Kerr modes with frequency doubling on an infinite decorated chain of three sites per cell

The a are boson annihilation operators, with no limit on the numbers n = a†a. H is the sum of h over all shifts of the site numbers by multiples of 3. Enclose the ground-state energy per cell, e₀, for
  (a) h = −4a₁†a₁ + a₁†²a₁² + 3a₂†²a₂² + 3a₃†²a₃² − (12a₁ + 12a₂ + 6a₂†²a₁ + 4a₃†²a₂ + 3a₆†²a₃ + h.c.)
  (b) h = 6a₁†a₁ − 8a₂†a₂ + 6a₃†a₃ + a₁†²a₁² + 2a₂†²a₂² + 3a₃†²a₃² − (3a₁ + 2a₂ + 2a₃ + 3a₂†²a₁ + a₃†²a₂ + 3a₆†²a₃ + h.c.)
  (c) h = a₁†a₁ + a₂†a₂ − 4a₃†a₃ + a₁†²a₁² + a₂†²a₂² + 3a₃†²a₃² − (8a₁ + 4a₃ + 3a₂†²a₁ + 3a₃†²a₂ + a₆†²a₃ + h.c.)
  (d) h = 6a₁†a₁ + 6a₂†a₂ + 2a₃†a₃ + a₁†²a₁² + 2a₂†²a₂² + 2a₃†²a₃² − (3a₁ + 4a₂†²a₁ + 2a₃†²a₂ + 4a₆†²a₃ + h.c.)

Bounds are rounded outwards (lower ones down, upper ones up). Percentages come from the rounded numbers as printed.

(a) With |A|² = A†A, put each term that changes the n's into a square:
  2|3a₁ − a₂²|² = 18a₁†a₁ + 2a₂†²a₂² − (6a₂†²a₁ + h.c.)
  (4/3)|3a₂ − a₃²|² = 12a₂†a₂ + (4/3)a₃†²a₃² − (4a₃†²a₂ + h.c.)
  |3a₃ − a₆²|² = 9a₃†a₃ + a₆†²a₆² − (3a₆†²a₃ + h.c.)
  3|−4 + a₁|² = 48 + 3a₁†a₁ − (12a₁ + h.c.)
  4|−3 + a₂|² = 36 + 4a₂†a₂ − (12a₂ + h.c.)
Since a†²a² = n(n − 1), what is left, up to shifts, is −84 and a function of each whole number n:
  n₁(n₁ − 1) − 25n₁ ≥ −169, at n₁ = 13
  n₂(n₂ − 1) − 16n₂ ≥ −72, at n₂ = 8
  (2/3)n₃(n₃ − 1) − 9n₃ ≥ −35, at n₃ = 7
The squares are nonnegative, so adding all this gives e₀ ≥ −360.

For an upper bound, take coherent states with α = (3.5, 3, 3) in every cell, which replace each a and a† by its α. Then ⟨h⟩ = −4·12.25 + 150.0625 + 3·81 + 3·81 − 24·3.5 − 24·3 − 12·31.5 − 8·27 − 6·27 = −324.9375.

Hence −360 ≤ e₀ ≤ −324.9375, a gap of 11% of the trial energy's depth below the vacuum (at 0).

(b) Take
  |3a₁ − a₂²|² = 9a₁†a₁ + a₂†²a₂² − (3a₂†²a₁ + h.c.)
  |a₂ − a₃²|² = a₂†a₂ + a₃†²a₃² − (a₃†²a₂ + h.c.)
  (1/2)|3a₃ − 2a₆²|² = (9/2)a₃†a₃ + 2a₆†²a₆² − (3a₆†²a₃ + h.c.)
  (3/2)|−2 + a₁|² = 6 + (3/2)a₁†a₁ − (3a₁ + h.c.)
  |−2 + a₂|² = 4 + a₂†a₂ − (2a₂ + h.c.)
  (1/6)|−4 + 3a₃|² = 8/3 + (3/2)a₃†a₃ − (2a₃ + h.c.)
What is left, up to shifts, is −38/3 and
  n₁(n₁ − 1) − (9/2)n₁ ≥ −15/2, at n₁ = 3
  n₂(n₂ − 1) − 10n₂ ≥ −30, at n₂ = 5
  nothing on site 3
So e₀ ≥ −301/6 ≥ −50.1667.

For an upper bound, take coherent states with α = (1.6, 2.2, 1.4) in every cell. Then ⟨h⟩ = 6·2.56 − 8·4.84 + 6·1.96 + 6.5536 + 2·23.4256 + 3·3.8416 − 6·1.6 − 4·2.2 − 4·1.4 − 6·7.744 − 2·4.312 − 6·2.744 = −42.2224.

Hence −50.1667 ≤ e₀ ≤ −42.2224, a gap of 19% of the trial energy's depth below the vacuum (at 0).

(c) Take
  (3/4)|4a₁ − a₂²|² = 12a₁†a₁ + (3/4)a₂†²a₂² − (3a₂†²a₁ + h.c.)
  (3/2)|2a₂ − a₃²|² = 6a₂†a₂ + (3/2)a₃†²a₃² − (3a₃†²a₂ + h.c.)
  (1/2)|2a₃ − a₆²|² = 2a₃†a₃ + (1/2)a₆†²a₆² − (a₆†²a₃ + h.c.)
  (8/3)|−3 + a₁|² = 24 + (8/3)a₁†a₁ − (8a₁ + h.c.)
  2|−2 + a₃|² = 8 + 2a₃†a₃ − (4a₃ + h.c.)
What is left, up to shifts, is −32 and
  n₁(n₁ − 1) − (41/3)n₁ ≥ −161/3, at n₁ = 7
  (1/4)n₂(n₂ − 1) − 5n₂ ≥ −55/2, at n₂ = 10
  n₃(n₃ − 1) − 8n₃ ≥ −20, at n₃ = 4
So e₀ ≥ −799/6 ≥ −133.1667.

For an upper bound, take coherent states with α = (2.6, 3.2, 2.2) in every cell. Then ⟨h⟩ = 6.76 + 10.24 − 4·4.84 + 45.6976 + 104.8576 + 3·23.4256 − 16·2.6 − 8·2.2 − 6·26.624 − 6·15.488 − 2·10.648 = −114.696.

Hence −133.1667 ≤ e₀ ≤ −114.696, a gap of 16% of the trial energy's depth below the vacuum (at 0).

(d) Take
  (4/3)|3a₁ − a₂²|² = 12a₁†a₁ + (4/3)a₂†²a₂² − (4a₂†²a₁ + h.c.)
  (1/3)|6a₂ − a₃²|² = 12a₂†a₂ + (1/3)a₃†²a₃² − (2a₃†²a₂ + h.c.)
  (4/3)|3a₃ − a₆²|² = 12a₃†a₃ + (4/3)a₆†²a₆² − (4a₆†²a₃ + h.c.)
  (3/2)|−2 + a₁|² = 6 + (3/2)a₁†a₁ − (3a₁ + h.c.)
What is left, up to shifts, is −6 and
  n₁(n₁ − 1) − (15/2)n₁ ≥ −18, at n₁ = 4
  (2/3)n₂(n₂ − 1) − 6n₂ ≥ −50/3, at n₂ = 5
  (1/3)n₃(n₃ − 1) − 10n₃ ≥ −80, at n₃ = 15
So e₀ ≥ −362/3 ≥ −120.6667.

For an upper bound, take coherent states with α = (1.8, 2.2, 3.4) in every cell. Then ⟨h⟩ = 6·3.24 + 6·4.84 + 2·11.56 + 10.4976 + 2·23.4256 + 2·133.6336 − 6·1.8 − 8·8.712 − 4·25.432 − 8·39.304 = −100.44.

Hence −120.6667 ≤ e₀ ≤ −100.44, a gap of 20% of the trial energy's depth below the vacuum (at 0).